Choosing N-representability conditions beyond P, Q and G: 8 electrons in 7 orbitals of the anion [N-]=C=BF

The anion CBFN⁻ (SMILES [N-]=C=BF). It lies in the xy plane. Bond lengths in Å: N–C 1.19; C–B 1.49. We keep 8 electrons in 7 atom-centred combinations of RHF/6-31G orbitals, and freeze the other 20. They are 1 = sp(C→B), 2 = sp(B→C), 3 = sp(N), 4 = p(N), 5 = p(C), 6 = sp(B), 7 = pz(B).

H = Σ h_pq E_pq + ½ Σ (pq|rs)(E_pq E_rs − δ_qr E_ps), where E_pq = a_p†a_q + b_p†b_q, and a and b annihilate up and down electrons. Our bounds are for this finite model, defined by these rounded integrals, with h_pq = h_qp, (pq|rs) = (qp|rs) = (rs|pq) and all others zero. Repulsion integrals under 4 were replaced by their mean field. All energies are in millihartree.
h11 = −2900, h22 = −2151, h33 = −3004, h44 = −2852, h55 = −2716, h66 = −2003, h77 = −1953, h12 = −515, h13 = 22, h14 = −7, h15 = −80, h16 = 6, h23 = −7, h24 = 14, h25 = −125, h26 = −180, h34 = −13, h35 = 7, h45 = −123, h46 = −19, h56 = −49
(11|11) = 839, (11|22) = 470, (11|33) = 275, (11|44) = 314, (11|55) = 639, (11|66) = 312, (11|77) = 354, (22|22) = 614, (22|33) = 194, (22|44) = 218, (22|55) = 368, (22|66) = 437, (22|77) = 478, (33|33) = 760, (33|44) = 650, (33|55) = 316, (33|66) = 166, (33|77) = 178, (44|44) = 722, (44|55) = 369, (44|66) = 184, (44|77) = 197, (55|55) = 653, (55|66) = 272, (55|77) = 297, (66|66) = 542, (66|77) = 436, (77|77) = 479
(12|12) = 13, (15|15) = 89, (16|16) = 7, (25|25) = 7, (26|26) = 36, (27|27) = 49, (34|34) = 95, (45|45) = 6, (67|67) = 65
(11|12) = 14, (11|13) = 20, (11|15) = 19, (11|16) = −46, (11|23) = −8, (11|25) = 4, (11|26) = 36, (11|36) = −4, (11|45) = −22, (11|46) = 5, (11|56) = −12, (22|12) = 17, (22|13) = 9, (22|15) = 26, (22|16) = −4, (22|23) = −8, (22|25) = 19, (22|26) = 28, (22|45) = −8, (22|46) = 5, (33|12) = 4, (33|15) = 6, (33|16) = −11, (33|23) = 6, (33|24) = 4, (33|25) = −4, (33|26) = 15, (33|45) = −21, (33|46) = 10, (33|56) = −8, (44|12) = 5, (44|15) = 8, (44|16) = −13, (44|25) = −5, (44|26) = 17, (44|45) = −15, (44|46) = 11, (44|56) = −10, (55|12) = 6, (55|13) = 8, (55|15) = 17, (55|16) = −32, (55|23) = −7, (55|26) = 36, (55|45) = −12, (55|46) = 5, (55|56) = −16, (66|12) = −11, (66|13) = 4, (66|14) = −4, (66|15) = 28, (66|16) = 17, (66|23) = −7, (66|25) = 19, (66|34) = 6, (66|45) = −4, (66|46) = 6, (77|13) = 5, (77|15) = 18, (77|16) = 5, (77|23) = −7, (77|25) = 13, (77|26) = 16, (77|45) = −5
(12|26) = 8, (14|15) = −10, (14|34) = −7, (15|25) = 9, (15|26) = 12, (15|34) = 7, (15|35) = −7, (16|26) = −8, (25|26) = 6, (27|67) = 31, (34|35) = −10

How cheaply can we bound the energy E of the lowest singlet to within 0.4? The variational 2-RDM (two-electron reduced density matrix) lower bound, or bootstrap, is a semidefinite program. Its unknowns are the one- and two-body moments (expectation values), and it minimizes ⟨H⟩ under conditions that the true state meets. The moments that it finds, the minimizer, need not be those of any state. They can be taken real, and averaged over spin rotations and the changes of orbitals' signs that leave H unchanged. We start with the sum rules ⟨N⟩ = 8, ⟨E_pq N⟩ = 8⟨E_pq⟩ and ⟨S²⟩ = 0, and with ⟨O†O⟩ ≥ 0 for every O that removes two electrons (the P condition), adds two (Q) or moves one (G). At each step we try further conditions, going on to larger ones, up to a limit, if none gains much. We shortlist them by their results, and from that list keep the cheapest that meets the target, or else the cheapest that gains at least three quarters as much as the best.

For orbital 1, say, α1 = a1†a1, β1 = b1†b1, α1′ = 1 − α1, n1 = E11, m1 = 2 − n1, q1 = n1 − 1, S1 is its spin, and z1, s1 and d1 project on zero, single and double occupation. A configuration lists the number of electrons in each orbital. The upper bound comes from a trial state, here the lowest singlet eigenvector, at −12502.447. Its main configurations, with their weights rounded down, are 1121120 24.5%, 2021120 19.0%, 1122020 10.9%, 2022020 10.1%, 1122110 5.5%, 1121210 4.8%. Numbers are computed in floating point unless they are called proved. Proved bounds are rounded outwards. Unproved energies and gains can be off by 1 in their last digit, as we round them so that they add up. Working uses the printed numbers, an expectation value given without working uses the unrounded moments, and a 0 may be a small number rounded.

Step 1. P, Q and G give −12509.691, which leaves a gap of 7.244. We show a few of the moments, rounded, in units of 10⁻⁴. We mostly pick ones that differ a lot from the trial state's, or that a test below depends on.
moment | meaning | trial state | minimizer
n7 | electrons in pz(B) | 362 | 501
m6n7 | holes in sp(B) times electrons in pz(B) | 718 | 934
S1·S5 | spin correlation of sp(C→B) and p(C) | 114 | 197
E56 | an electron from sp(B) to p(C) | 4482 | 4569
E76² | a pair from sp(B) to pz(B) | −2365 | −2538
E46n7 | an electron from sp(B) to p(N), times electrons in pz(B) | 32 | 128
E54n7 | an electron from p(N) to p(C), times electrons in pz(B) | 331 | 12
Against the trial state, the minimizer changes the terms of H that move no electrons by −8.11. Among the others, it saves most on moving an electron from sp(B) to p(C) (−1.65), then a pair from sp(B) to pz(B) (−1.12), then two electrons from sp(B→C) and sp(B) to pz(B) (−0.84).

Erdahl's T1 condition is ⟨O†O + OO†⟩ ≥ 0 for any sum O of products of three annihilators. The three-body terms cancel. T2 is like T1, but for products of a creator followed by two annihilators. The negative eigenvalues of the whole T1 matrix, over spin orbitals, add up to −1757 in those units, with most weight on products of the orbitals 456 (6%), 127 (5%), 125 (5%) and 667 (5%). Those of T2 add up to −8905, led by 5†67 (3%), 4†67 (3%), 6†45 (3%) and 7†45 (2%).

To find the numbered tests, we scan thousands of simple inequalities at the minimizer, and pick a few that it breaks, favouring short ones with a large estimated gain. For contrast, we sometimes add one that it meets.

(1) X = m6 − n7, or 2 less the electrons in sp(B) and pz(B), takes integer values, so X² ≥ X.
⟨X⟩ = ⟨m6 − n7⟩ = 2574 − 501 = 2073
⟨X²⟩ = ⟨m6 + n7 + 2 z6 + 2 d7 − 2 m6n7⟩ = 2574 + 501 + 2(226) + 2(230) − 2(934) = 2119
⟨½X(X − 1)⟩ = ½(2119) − ½(2073) = 23, so it holds. The trial state gives 49.

(2) This tests the amplitude for moving an electron from sp(B) to p(N) with the T1 operators u = a6b6a7, v = a4b6a7 and w = a2b6a7, writing (u,v) for ⟨u†v + vu†⟩.
(u,u) = ⟨α6β6α7 + α6′β6′α7′⟩ = ⟨α7 + α6′β6′ − α6′α7 − β6′α7⟩ = 250 + 226 − 231 − 236 = 9
(v,v) = ⟨α4β6α7 + α4′β6′α7′⟩ = ⟨β6′ − α4β6′ + α4α7 − β6′α7⟩ = 1287 − 701 + 133 − 236 = 483
(w,w) = ⟨α2β6α7 + α2′β6′α7′⟩ = ⟨β6′ − α2β6′ + α2α7 − β6′α7⟩ = 1287 − 598 + 97 − 236 = 550
(u,v) = ⟨−a4†a6β6′ + a4†a6α7⟩ = −(−82) + 36 = 118
(u,w) = ⟨−a2†a6β6′ + a2†a6α7⟩ = −(−70) + 1 = 71
(v,w) = ⟨−a4†a2β6′ + a4†a2α7⟩ = −34 + 9 = −25
For O = 8u − 2v − w, (O,O) = 64(9) + 4(483) + 550 − 32(118) − 16(71) + 4(−25) = −1954, which is impossible. The trial state gives 672. Mixing in 1954/2626 ≈ 74% of the trial state would repair it, so alone it can close at most that much of the gap.

(3) This tests the amplitude for moving an electron from p(N) to p(C) with the T2 operators u = b5†a6a7, v = b4†a6a7 and w = b6†a5a7.
(u,u) = ⟨β5′α6α7 + β5α6′α7′⟩ = ⟨α7 + β5α6′ − β5α7 − α6′α7⟩ = 250 + 584 − 124 − 231 = 479
(v,v) = ⟨β4′α6α7 + β4α6′α7′⟩ = ⟨α7 + β4α6′ − β4α7 − α6′α7⟩ = 250 + 701 − 154 − 231 = 566
(w,w) = ⟨α5β6′α7 + α5′β6α7′⟩ = ⟨1 − α5 − β6′ − α7 + α5β6′ + α5α7 + β6′α7⟩ = 10000 − 4630 − 1287 − 250 + 584 + 121 + 236 = 4774
(u,v) = ⟨b5†b4α6′ − b5†b4α7⟩ = 530 − 2 = 528
(u,w) = ⟨−a5†b5†b6a6⟩ = −246
(v,w) = ⟨−a5†b4†b6a6⟩ = 261
For O = 10u − 9v + w, (O,O) = 100(479) + 81(566) + 4774 − 180(528) + 20(−246) − 18(261) = −6138, which is impossible. The trial state gives 2273.

Braces limit O to some orbitals. Three sets in braces give the orbitals for each of O's three factors. Doublet or quartet limits O to that spin. We can ask that a few orbitals have a positive reduced density matrix, with only the electron numbers and spins that the other orbitals can complete. Its higher moments are new unknowns, shared with any other condition on those orbitals.
A condition's cost is its number of Lagrange multipliers: one for an equation or inequality, and r(r + 1)/2 for each spin block with r rows, which makes 3724 for P, Q and G. Its least eigenvalue is that of its matrix at the current minimizer, in the moments' units, with a row for each distinct product of operators. Its gain is the rise in the bound when we add it and solve again. A density matrix has a row for each allowed state. Higher moments are chosen to make the least eigenvalue as large as possible, even where kept conditions share them.
To search for good orbitals for a type of condition, we estimate the gains of many choices, solve with up to three of the most promising, and list the best. Other candidates may just take the orbitals of a numbered test. In all we solve with 17 conditions, and list 9.
condition | cost | least eigenvalue | gain
(2) alone | 1 | – | 0.273
(3) with any coefficients | 6 | −33 | 0.339
(1) for every choice of orbitals | 21 | – | 0.000
quartet T1 on {1,2,4,5,6} | 55 | −20 | 0.300
T2 on {4,5,6}†{7}{5,6} | 99 | −35 | 0.359
density matrix of {4,5,6} | 105 | −4.3 | 0.749
T1 on {2,4,6,7} | 220 | −43 | 0.680
quartet T2 on {2,4,5,6} | 300 | −39 | 0.677
T2 on {1,4,5,6}†{7}{2,5,6} | 378 | −62 | 0.970
We keep the density matrix of {4,5,6}, and the gap falls to 6.495.

Step 2.
moment | meaning | trial state | minimizer
q2 | excess electrons in sp(B→C) | −2665 | −2621
S1·S2 | spin correlation of sp(C→B) and sp(B→C) | −3762 | −3872
S1·S5 | spin correlation of sp(C→B) and p(C) | 114 | 210
S2·S5 | spin correlation of sp(B→C) and p(C) | −128 | −213
E56 | an electron from sp(B) to p(C) | 4482 | 4536

The negative eigenvalues of T1 add up to −1312, led by 125 (8%), 127 (7%), 124 (5%) and 467 (5%). Those of T2 add up to −5976, led by 6†12 (3%), 5†67 (3%), 4†12 (2%) and 4†67 (2%).

(4) X = α1 + α2 + β7 − 1 takes integer values, so X(X − 1) ≥ 0.
⟨½X(X − 1)⟩ = ⟨1 − α1 − α2 − β7 + α1α2 + α1β7 + α2β7⟩ = 10000 − 6374 − 3690 − 233 + 73 + 137 + 80 = −7, which is impossible. The trial state gives 12. So alone it can close at most 7/19 ≈ 37% of the gap.

(5) This tests the amplitude for moving an electron from sp(B) to p(N) with the T2 operators u = b6†a1a2, v = b4†a1a2 and w = b2†a2a6.
(u,u) = ⟨α1α2β6′ + α1′α2′β6⟩ = ⟨1 − α1 − α2 − β6′ + α1α2 + α1β6′ + α2β6′⟩ = 13
(v,v) = ⟨α1α2β4′ + α1′α2′β4⟩ = ⟨β4 + α1α2 − α1β4 − α2β4⟩ = 12
(w,w) = ⟨α2β2′α6 + α2′β2α6′⟩ = ⟨α2 − α2β2 − α2α6′ + β2α6′⟩ = 2681
(u,v) = ⟨b4†b6 − b4†b6α1 − b4†b6α2⟩ = 23
(u,w) = ⟨a1†b2†b6a6⟩ = 132
(v,w) = ⟨a1†b2†b4a6⟩ = −58
For O = 14u − 13v − w, (O,O) = 196(13) + 169(12) + 2681 − 364(23) − 28(132) + 26(−58) = −6319, which is impossible. The trial state gives 5263. So alone it can close at most 6319/11582 ≈ 55% of the gap.

T2′ extends T2 by letting each of its two squares add its own single annihilators, on any of the same orbitals, to O.
We solve with 29 conditions, and list 12. From a long list like this one we also drop some at random, but never the best of all.
condition | cost | least eigenvalue | gain
(4) alone | 1 | – | 0.022
(5) alone | 1 | – | 0.095
density matrix of {1,2,7} | 105 | −0.99 | 0.082
density matrix of {1,2,6} | 105 | −1.9 | 0.400
quartet T1 on {1,2,4,5,6,7} | 210 | −21 | 0.875
quartet T2 on {1,2,5,6} | 300 | −27 | 0.523
density matrices of {1,2,5}, {1,2,6} and {2,6,7} | 315 | −1.9 | 0.908
T2 on {2,4,5,6}†{7}{1,4,6} | 378 | −34 | 0.467
T2 on {1,4,5,6}†{7}{2,5,6} | 378 | −37 | 0.518
T2′ on {1,2,6} | 606 | −14 | 0.177
T1 on {1,2,4,5,6} | 875 | −40 | 1.610
density matrix of {1,2,5,6} | 902 | −1.0 | 2.366
We keep the density matrix of {1,2,5,6}, and the gap falls to 4.129.

Step 3.
moment | meaning | trial state | minimizer
m6n7 | holes in sp(B) times electrons in pz(B) | 718 | 872
S1·S5 | spin correlation of sp(C→B) and p(C) | 114 | 167
S2·S5 | spin correlation of sp(B→C) and p(C) | −128 | −186
E56 | an electron from sp(B) to p(C) | 4482 | 4534
E46n7 | an electron from sp(B) to p(N), times electrons in pz(B) | 32 | 101

The negative eigenvalues of T1 add up to −858, led by 125 (10%), 467 (7%), 126 (7%) and 667 (6%). Those of T2 add up to −3885, led by 5†67 (4%), 4†67 (4%), 6†45 (3%) and 4†12 (2%).

(6) This tests the amplitude for moving an electron from sp(B) to p(N) with the T1 operators u = a6b6a7, v = a4b6a7, w = a1b6a7 and x = b1a6a7.
(u,u) = ⟨α6β6α7 + α6′β6′α7′⟩ = ⟨α7 + α6′β6′ − α6′α7 − β6′α7⟩ = 24
(v,v) = ⟨α4β6α7 + α4′β6′α7′⟩ = ⟨β6′ − α4β6′ + α4α7 − β6′α7⟩ = 470
(w,w) = ⟨α1β6α7 + α1′β6′α7′⟩ = ⟨β6′ − α1β6′ + α1α7 − β6′α7⟩ = 476
(x,x) = ⟨β1α6α7 + β1′α6′α7′⟩ = ⟨α6′ − β1α6′ + β1α7 − α6′α7⟩ = 487
(u,v) = ⟨−a4†a6β6′ + a4†a6α7⟩ = 119
(u,w) = ⟨−a1†a6β6′ + a1†a6α7⟩ = −49
(u,x) = ⟨b1†b6α6′ − b1†b6α7⟩ = 54
(v,w) = ⟨−a4†a1β6′ + a4†a1α7⟩ = 51
(v,x) = ⟨−a4†b6†b1a6⟩ = −10
(w,x) = ⟨−a1†b6†b1a6⟩ = −48
For O = 8u − 2v + w − x, (O,O) = 64(24) + 4(470) + 476 + 487 − 32(119) + 16(−49) − 16(54) − 4(51) + 4(−10) − 2(−48) = −1225, which is impossible. The trial state gives 341.

We solve with 17 conditions, and list 9.
condition | cost | least eigenvalue | gain
density matrix of {2,6,7} | 105 | −1.3 | 0.107
T1 on {1,4,6,7} | 220 | −25 | 0.232
quartet T2 on {1,4,5,6} | 300 | −24 | 0.432
density matrices of {1,2,3}, {1,2,7}, {2,6,7} and {4,6,7} | 420 | −1.3 | 0.244
quartet T1 | 630 | −16 | 0.664
T2 on {1,4,5,6}†{7}{2,4,5,6} | 664 | −41 | 0.509
T1 on {1,3,4,5,6} | 875 | −24 | 0.683
density matrices of {1,4,5,6} and {2,4,5,6} | 1804 | −0.84 | 1.864
T2 on {4,5,6}†{4,5,7}{1,5,6,7} | 2208 | −36 | 0.593
We keep the density matrices of {1,4,5,6} and {2,4,5,6}, and the gap falls to 2.265.

Step 4.
moment | meaning | trial state | minimizer
d7 | pz(B) doubly occupied | 181 | 198
m3n7 | holes in sp(N) times electrons in pz(B) | 3 | 66
S1·S5 | spin correlation of sp(C→B) and p(C) | 114 | 140
E13 | an electron from sp(N) to sp(C→B) | −724 | −761
E74E57 | electrons from p(N) to pz(B) and from pz(B) to p(C) | −165 | −178
Against the trial state, the minimizer changes the terms of H that move no electrons by −1.17. Among the others, it saves most on moving an electron from sp(N) to sp(C→B) (−0.52), then a pair from sp(N) to p(N) (−0.42), then a pair from sp(B) to pz(B) (−0.36).

The negative eigenvalues of T1 add up to −458, led by 125 (10%), 126 (6%), 124 (6%) and 667 (5%). Those of T2 add up to −2038, led by 6†37 (2%), 5†67 (2%), 4†67 (2%) and 7†12 (2%).

(7) This tests the amplitude for moving an electron from p(N) to p(C) with the T2 operators u = b7†a4a7, v = b7†a5a7, w = b7†a1a7 and x = b7†a2a7.
(u,u) = ⟨α4α7β7′ + α4′α7′β7⟩ = ⟨β7 + α4α7 − α4β7 − α7β7⟩ = 0
(v,v) = ⟨α5α7β7′ + α5′α7′β7⟩ = ⟨β7 + α5α7 − α5β7 − α7β7⟩ = 5
(w,w) = ⟨α1α7β7′ + α1′α7′β7⟩ = ⟨β7 + α1α7 − α1β7 − α7β7⟩ = 7
(x,x) = ⟨α2α7β7′ + α2′α7′β7⟩ = ⟨β7 + α2α7 − α2β7 − α7β7⟩ = 10
(u,v) = ⟨a5†a4α7 − a5†a4β7⟩ = 4
(u,w) = ⟨a4†a1α7 − a4†a1β7⟩ = −4
(u,x) = ⟨a4†a2α7 − a4†a2β7⟩ = 2
(v,w) = ⟨a5†a1α7 − a5†a1β7⟩ = 4
(v,x) = ⟨a5†a2α7 − a5†a2β7⟩ = −6
(w,x) = ⟨a2†a1α7 − a2†a1β7⟩ = −2
For O = 2u − 2v + w − x, (O,O) = 4(0) + 4(5) + 7 + 10 − 8(4) + 4(−4) − 4(2) − 4(4) + 4(−6) − 2(−2) = −55, which is impossible. The trial state gives 0.

We solve with 17 conditions, and list 9.
condition | cost | least eigenvalue | gain
(7) alone | 1 | – | 0.022
(7) with any coefficients | 10 | −6.0 | 0.024
quartet T2 on {4,5,6,7} | 300 | −5.1 | 0.026
density matrices of all pairs | 315 | −0.39 | 0.002
T2 on {1,4,5}†{7}{1,2,4,5,6} | 585 | −13 | 0.156
density matrix of {2,5,6,7} | 902 | −0.30 | 0.599
T1 on {1,2,3,4,5,6} | 2695 | −15 | 1.079
T2 on {1,2,3,4,5,7}†{7}{1,2,3,4,5,6} | 3294 | −19 | 0.320
all of T1 | 6958 | −16 | 1.401
We keep T1 on {1,2,3,4,5,6}, and the gap falls to 1.186.

Step 5. The unit is now 10⁻⁵.
moment | meaning | trial state | minimizer
d7 | pz(B) doubly occupied | 1810 | 1975
m3m6 | holes in sp(N) times holes in sp(B) | 238 | 728
m3n7 | holes in sp(N) times electrons in pz(B) | 32 | 372
S3·S7 | spin correlation of sp(N) and pz(B) | 0 | −63
E76² | a pair from sp(B) to pz(B) | −23653 | −24217

The negative eigenvalues of T1 add up to −859, led by 667 (23%), 267 (9%), 167 (6%) and 377 (6%). Those of T2 add up to −7967, led by 6†37 (3%), 6†35 (2%), 4†67 (2%) and 3†46 (2%).

(8) W = S3·S7 − S2·S7 vanishes unless pz(B) has an unpaired electron. If only orbital 3 has one too, W ≥ −¾, and if only 2 has, W ≥ −¼. If both have, W is 0 in the quartet and ±½√3 in the doublets. So, rounding down, W ≥ −⅞ s7.
⟨⅞ s7 + S3·S7 − S2·S7⟩ = ⅞(63) + (−63) − 25 ≈ −33, which is impossible. The trial state gives 0.

We solve with 14 conditions, and list 10.
condition | cost | least eigenvalue | gain
(8) for every choice of orbitals | 210 | – | 0.015
density matrices of all pairs | 315 | −4.6 | 0.008
density matrices of {1,3,7}, {2,3,7}, {2,6,7} and {3,5,7} | 420 | −3.7 | 0.042
T2 on {1,3,7}†{1,2,6}{2,3,7} | 1626 | −44 | 0.049
quartet T2 on {1,2,3,4,5,6} | 4095 | −86 | 0.340
all of T1 | 6958 | −115 | 0.322
T2′ on {1,3,4,5,6} | 10455 | −110 | 0.223
quartet T2 | 10878 | −87 | 0.450
T2′ on {3,4,5,6}†{1,2,3,4,5,6}{1,2,3,4,5,6} | 14076 | −89 | 0.260
T2′ on {1,2,3,4,5,6} | 30201 | −177 | 1.022
We keep T2′ on {1,2,3,4,5,6}, and the gap falls to 0.164.

These five additions cost 35707, and meet the target. Leaving out each addition in turn would lose 0.000, 0.088, 0.024, 0.000 and 1.022. So T1 on {1,2,3,4,5,6}, the costliest that the target can spare, could now be dropped, which would save 2695 and leave a gap of 0.164. For comparison, P, Q and G would leave 1.685 with all of T1 at a cost of 6958, or 0.087 with all of T2′ at a cost of 74781.

For the conditions that we kept, the Lagrange multipliers write H as a constant plus terms with nonnegative expectation values (a sum-of-squares certificate, too long to print). Rounding them and the trial state, checking in exact arithmetic and rounding the result outwards proves −12502.612 ≤ E ≤ −12502.447.
Evaluating the certificate in the trial state shows where the remaining gap is, rounded so as to add up: 0.017 in P, 0.016 in Q, 0.033 in G, 0.017 in the density matrix of {1,2,5,6}, 0.010 in the density matrices of {1,4,5,6} and {2,4,5,6} and 0.071 in T2′ on {1,2,3,4,5,6}. The other conditions have under 0.001 each.